A donor in a flat parabolic dot and a perpendicular magnetic field

The confinement has ω_x = 0.5 and ω_y = 4, and B = 3 lies along z. In effective atomic units and without spin, H = ½(p + A)² + 0.125x² + 8y² − 1/r, with A = (−(8/3)y, (1/3)x). Enclose E, the lowest level with even parity under (x, y) → (−x, −y), in the 2D continuum.

Bounds, including intermediate ones, are rounded outwards (lower ones down, upper ones up). Gaps and percentages come from the printed numbers.

Expanded, H = H₀ − 1/r with H₀ = ½p² + (13/72)x² + (104/9)y² + (1/3)x p_y − (8/3)y p_x. Its normal modes have Ω⁴ − 25.25Ω² + 4 = 0, or Ω = 0.3993 and 5.009. So its spectrum in the sector starts at E₀ ≈ 2.704.

By the diamagnetic inequality, 0.41(p + A)² − 1/r ≥ −2/0.82. The rest of H is at least 0.992, so E ≥ −1.448. Giving 0.34p² to the attraction puts its level n = 1/2 at −2/0.68. Then H₀ − 0.34p² has Ω⁴ − (418/45)Ω² + 0.001264 = 0, or Ω = 0.01167 and 3.048, so it's at least 1.529. Together, E ≥ −1.413. From above, the trial function e^(−λr) with n, m = 1/2, 0 has ⟨H⟩ = 0.5λ² − 2λ + (845/96)/λ², and λ = 2.8 gives E ≤ −0.557.

To prove E ≥ ε, show that H − ε has no negative eigenvalue. For a share t of the kinetic energy, write H − ε = [t(p² + λ²)/2 − 1/r] + W. The bracket is diagonal in the Sturmians, which are Coulomb functions with the common exponent λ and ⟨1/r⟩ = 1. Its entries are tλn − 1, with n = radial nodes + |m| + ½, so only the first few are negative. If W ≥ 0, then W ≥ WP(PWP)⁻¹PW for any projector P (Aronszajn), and with P on a few Sturmians that leaves a finite matrix. For one function φ, with w = ⟨s, Wφ⟩ on each Sturmian s, the determinant changes sign, so that one negative eigenvalue is lifted, if ⟨φ, Wφ⟩ + Σw²/(tλn − 1) < 0. Sturmians left out of a table have w = 0.

Take t = 0.48, λ = 3.5 and ε = −0.991. Then H₀ − 0.24p² has Ω⁴ − (839/60)Ω² + 0.376178 = 0, or Ω = 0.1641762 and 3.735824, so it's at least 1.9500. That is at least ε + tλ²/2 = 1.949, so W ≥ 0. For the single Sturmian φ with n, m = 1/2, 0,
  Wφ = [0.91/r − 5.134 + (13/72)x² + (104/9)y² + (1/3)x p_y − (8/3)y p_x]φ.
The table has each operator's element between s and φ at λ = 1. By scaling, w is their sum with the weights −5.134/3.5 ≈ −1.466857, (13/72)/3.5³ ≈ 0.004211208, (104/9)/3.5³ ≈ 0.2695173, (1/3)/3.5 ≈ 0.09523810 and (−8/3)/3.5 ≈ −0.7619048, plus 0.91 for s = φ.
s (n, m) | overlap | x² | y² | x p_y | y p_x | w | tλn − 1 | w²/(tλn − 1)
1/2, 0 | 1/2 | 3/8 | 3/8 | 0 | 0 | 0.27922 | −0.16 | −0.48727
3/2, 0 | −1/2 | −9/8 | −9/8 | 0 | 0 | 0.42548 | 1.52 | 0.11910
5/2, 0 | 0 | 9/8 | 9/8 | 0 | 0 | 0.30794 | 3.2 | 0.029633
5/2, 2 | 0 | 5√6/16 | −5√6/16 | √6/8 | √6/8 | −0.40721 | 3.2 | 0.051819
5/2, −2 | 0 | 5√6/16 | −5√6/16 | −√6/8 | −√6/8 | 0.0010415 | 3.2 | 3.39e-7
7/2, 0 | 0 | −3/8 | −3/8 | 0 | 0 | −0.10265 | 4.88 | 0.00216
7/2, 2 | 0 | −√30/16 | √30/16 | 0 | 0 | 0.090821 | 4.88 | 0.00169
7/2, −2 | 0 | −√30/16 | √30/16 | 0 | 0 | 0.090821 | 4.88 | 0.00169
The last column and ⟨φ, Wφ⟩ = 0.27922 add up to −0.0020 < 0. That lifts the bracket's only negative entry, so E ≥ −0.991.

Now P takes all Sturmians with n ≤ N. The upper bound is Rayleigh–Ritz's in the same shells, with its own λ, and both are checked in interval arithmetic.
N | functions | λ | t | lower | upper | gap/binding | seconds, given λ
1/2 | 1 | 3.5 | 0.48 | −0.991 | −0.55 | 0.12 | 0.01
3/2 | 2 | 2.7 | 0.68 | −0.954 | −0.70 | 0.070 | 0.01
5/2 | 5 | 4 | 0.383 | −0.945 | −0.893 | 0.014 | 0.02
9/2 | 13 | 4 | 0.382 | −0.9318 | −0.9239 | 0.0022 | 0.02
13/2 | 25 | 5 | 0.26 | −0.92785 | −0.92680 | 2.9e-4 | 0.01
19/2 | 50 | 5 | 0.2602 | −0.927179 | −0.927112 | 1.8e-5 | 0.04
27/2 | 98 | 6 | 0.1869 | −0.9271355 | −0.9271334 | 5.8e-7 | 0.08
With E₀ ≈ 2.70416346, the binding energy obeys 3.6312968 ≤ E₀ − E ≤ 3.6312990, and relative gaps use its lower end. The earlier lower bounds fall short of the best upper one by 14% (diamagnetic inequality), 13% (shared kinetic energy) and 1.8% (one-function projection).

Perturbation theory from −2 adds 845/384 at first order, and −5.347 (|m| = 0) and −2.940 (|m| = 2) at second order. Its total, −8.09, is below the best lower bound by 197% of the binding energy.

Keeping only the lowest angular momenta, at N = 19/2 and the same λ, with t searched afresh:
max abs(m) | its weight in ψ at N = 27/2 (uncertified) | lower | upper
0 | 0.98278 | −0.994 | −0.74
2 | 0.01636 | −0.9339 | −0.912
4 | 8.0e-4 | −0.92808 | −0.9257
6 | 5.5e-5 | −0.92728 | −0.92697

The best Ritz function's moments (uncertified), with the first trial's in brackets, are ⟨1/r⟩ ≈ 5.04 (5.60), ⟨x²⟩ ≈ 0.116 (0.0957), ⟨y²⟩ ≈ 0.0727 (0.0957) and ⟨L_z⟩ ≈ 0.0347 (0).

Varying B:
B | E₀ | binding at least | at most
1.05 | 2.310 | 3.4209 | 3.4210
2.1 | 2.483 | 3.5147 | 3.5148
3 | 2.704 | 3.6312 | 3.6313
4.2 | 3.078 | 3.8196 | 3.8197

The sector's lowest level of H + gy² is concave in g, and its slope is the mean ⟨y²⟩. So the chords between lower bounds at ±g and E ≤ −0.9271334 enclose that mean.
g | lower at g | lower at −g | mean ≥ | ≤
0.04 | −0.9242286 | −0.9300468 | 0.07262 | 0.07284
0.004 | −0.9268447 | −0.9274271 | 0.0721 | 0.0735
0.0004 | −0.9271064 | −0.9271654 | 0.067 | 0.080